The best order of 6 unequal ions in a linear harmonic trap

6 classical particles move on the x axis: 2 of kind A (charge q = 3, trap energy 1.5x²), 1 of kind B (charge q = 4, trap energy 2x²), 2 of kind C (charge q = 6, trap energy 3x²) and 1 of kind D (charge q = 9, trap energy 4.5x²). A pair at distance r adds qq′/r. Find the order in the ground state, and enclose its energy E₀.

Bounds, including the cost of other orders, are rounded outwards (lower ones down, upper ones up), and the closest rival's energy down and its slack up. Percentages come from the printed bounds.

Clusters first. Write each trap energy as kx²/2. The k total 31, so Lagrange's identity bounds the trap energy below by Σ_pairs kk′r²/62, and each pair can be minimized alone.
pair | number | energy | best r | minimum
AA | 1 | (9/62)r² + 9/r | 3.141 | 4.2975
AB | 2 | (6/31)r² + 12/r | 3.141 | 5.7300
AC | 4 | (9/31)r² + 18/r | 3.141 | 8.5949
AD | 2 | (27/62)r² + 27/r | 3.141 | 12.8924
BC | 2 | (12/31)r² + 24/r | 3.141 | 11.4599
BD | 1 | (18/31)r² + 36/r | 3.141 | 17.1899
CC | 1 | (18/31)r² + 36/r | 3.141 | 17.1899
CD | 2 | (27/31)r² + 54/r | 3.141 | 25.7848
So E₀ ≥ 184.79. The sum of a triple's three such pair energies has the minimum (certified as below) ABA 17.442 (×1), ACA 23.427 (×2), ADA 32.247 (×1), ACB 28.248 (×4), ADB 38.592 (×2), ACC 37.773 (×2), ADC 51.169 (×4), BCC 44.428 (×1), BDC 59.446 (×2), CDC 75.803 (×1). Each pair lies in 4 triples, and dividing the total by 4 gives E₀ ≥ 201.51. The 15 clusters of 4, divided by 6, give 215.62. The 6 clusters of 5, divided by 4, give 226.86.

In a fixed order each pair energy is convex in x′ − x, so it lies above its tangent at trial positions, a constant force qq′/r². The particles then decouple. With G the net force on one from the others, minimizing kx²/2 − Gx gives E ≥ E_trial − Σ (kx − G)²/(2k) for that whole order. Take ABCDCA at −3.9, −2.6, −1.22, 0.49, 2.27, 3.8. For each later particle, a row gives the distance, the pair energy and the force on that particle.
A₁ | 1.3, 9.2308, 7.101 | 2.68, 6.7164, 2.506 | 4.39, 6.1503, 1.401 | 6.17, 2.9173, 0.473 | 7.7, 1.1688, 0.152
B₂ | 1.38, 17.3913, 12.602 | 3.09, 11.6505, 3.77 | 4.87, 4.9281, 1.012 | 6.4, 1.875, 0.293
C₃ | 1.71, 31.5789, 18.467 | 3.49, 10.3152, 2.956 | 5.02, 3.5857, 0.714
D₄ | 1.78, 30.3371, 17.043 | 3.31, 8.1571, 2.464
C₅ | 1.53, 11.7647, 7.689
particle | G | kx | slack
A₁ | −11.633 | −11.7 | 0.00075
B₂ | −10.576 | −10.4 | 0.0039
C₃ | −7.029 | −7.32 | 0.0071
D₄ | 4.131 | 4.41 | 0.0043
C₅ | 13.795 | 13.62 | 0.0026
A₆ | 11.312 | 11.4 | 0.0013
The rows' pair energies sum to 26.1836 + 35.8449 + 45.4798 + 38.4942 + 11.7647, and the trap adds 78.9994. The minimum for ABCDCA is therefore in [236.746, 236.767].

trial for ABCDCA | lower | upper | gap/E₀
equal spacing 1.5 from −3.95, matched to the equilibrium | 220 | 240 | 8.4%
equilibrium rounded to 0.1 | 236.697 | 236.777 | 0.034%
equilibrium rounded to 0.01 | 236.746 | 236.767 | 0.0089%
equilibrium rounded to 0.001 | 236.7649718 | 236.7649816 | 4.1×10⁻⁶%
Measured from the final upper bound, the cluster bounds leave 22%, 15%, 8.9% and 4.2%.

The closest rival, ABDCCA, taken at −3.86, −2.54, −0.92, 0.78, 2.32, 3.83, has the unbalanced forces 0.11, −0.16, 0.095, −0.096, −0.003, −0.016, so it can't go below its energy less its slack, 236.8616 − 0.0066 = 236.855. Certifying all 90 orders (up to reflection) at their equilibria, in interval arithmetic, took 0.1 s. The table has the lowest 14 and the highest two.
rank | order | spacings | E, at least
1 | ABCDCA | 1.29, 1.39, 1.70, 1.79, 1.52 | 236.7649795
2 | ABDCCA | 1.31, 1.62, 1.70, 1.54, 1.51 | 236.8609
3 | AACDCB | 1.17, 1.30, 1.71, 1.76, 1.58 | 237.066
4 | ACBDCA | 1.50, 1.35, 1.50, 1.78, 1.52 | 237.316
5 | ACDCAB | 1.52, 1.78, 1.70, 1.26, 1.23 | 237.330
6 | AADCCB | 1.19, 1.53, 1.70, 1.52, 1.56 | 237.335
7 | ACCDAB | 1.51, 1.54, 1.69, 1.49, 1.25 | 237.372
8 | ACADCB | 1.50, 1.24, 1.39, 1.75, 1.57 | 237.77
9 | ACDACB | 1.52, 1.78, 1.38, 1.22, 1.55 | 237.90
10 | ABCCDA | 1.29, 1.37, 1.46, 1.73, 1.78 | 237.91
11 | AACCDB | 1.17, 1.28, 1.47, 1.71, 1.83 | 237.98
12 | AACDBC | 1.17, 1.29, 1.70, 1.55, 1.47 | 238.27
13 | ABCDAC | 1.29, 1.38, 1.69, 1.45, 1.35 | 238.38
14 | AABDCC | 1.16, 1.11, 1.52, 1.72, 1.68 | 238.44
89 | CCBAAD | 1.63, 1.25, 0.96, 0.89, 1.43 | 245.04
90 | CCAABD | 1.63, 1.14, 0.87, 0.97, 1.55 | 245.22
The first equilibrium's energy is at most 236.7649796. So 236.7649795 ≤ E₀ ≤ 236.7649796, and the ground state is ABCDCA. Any inequivalent order costs at least 0.095 more, about 0.040% of E₀.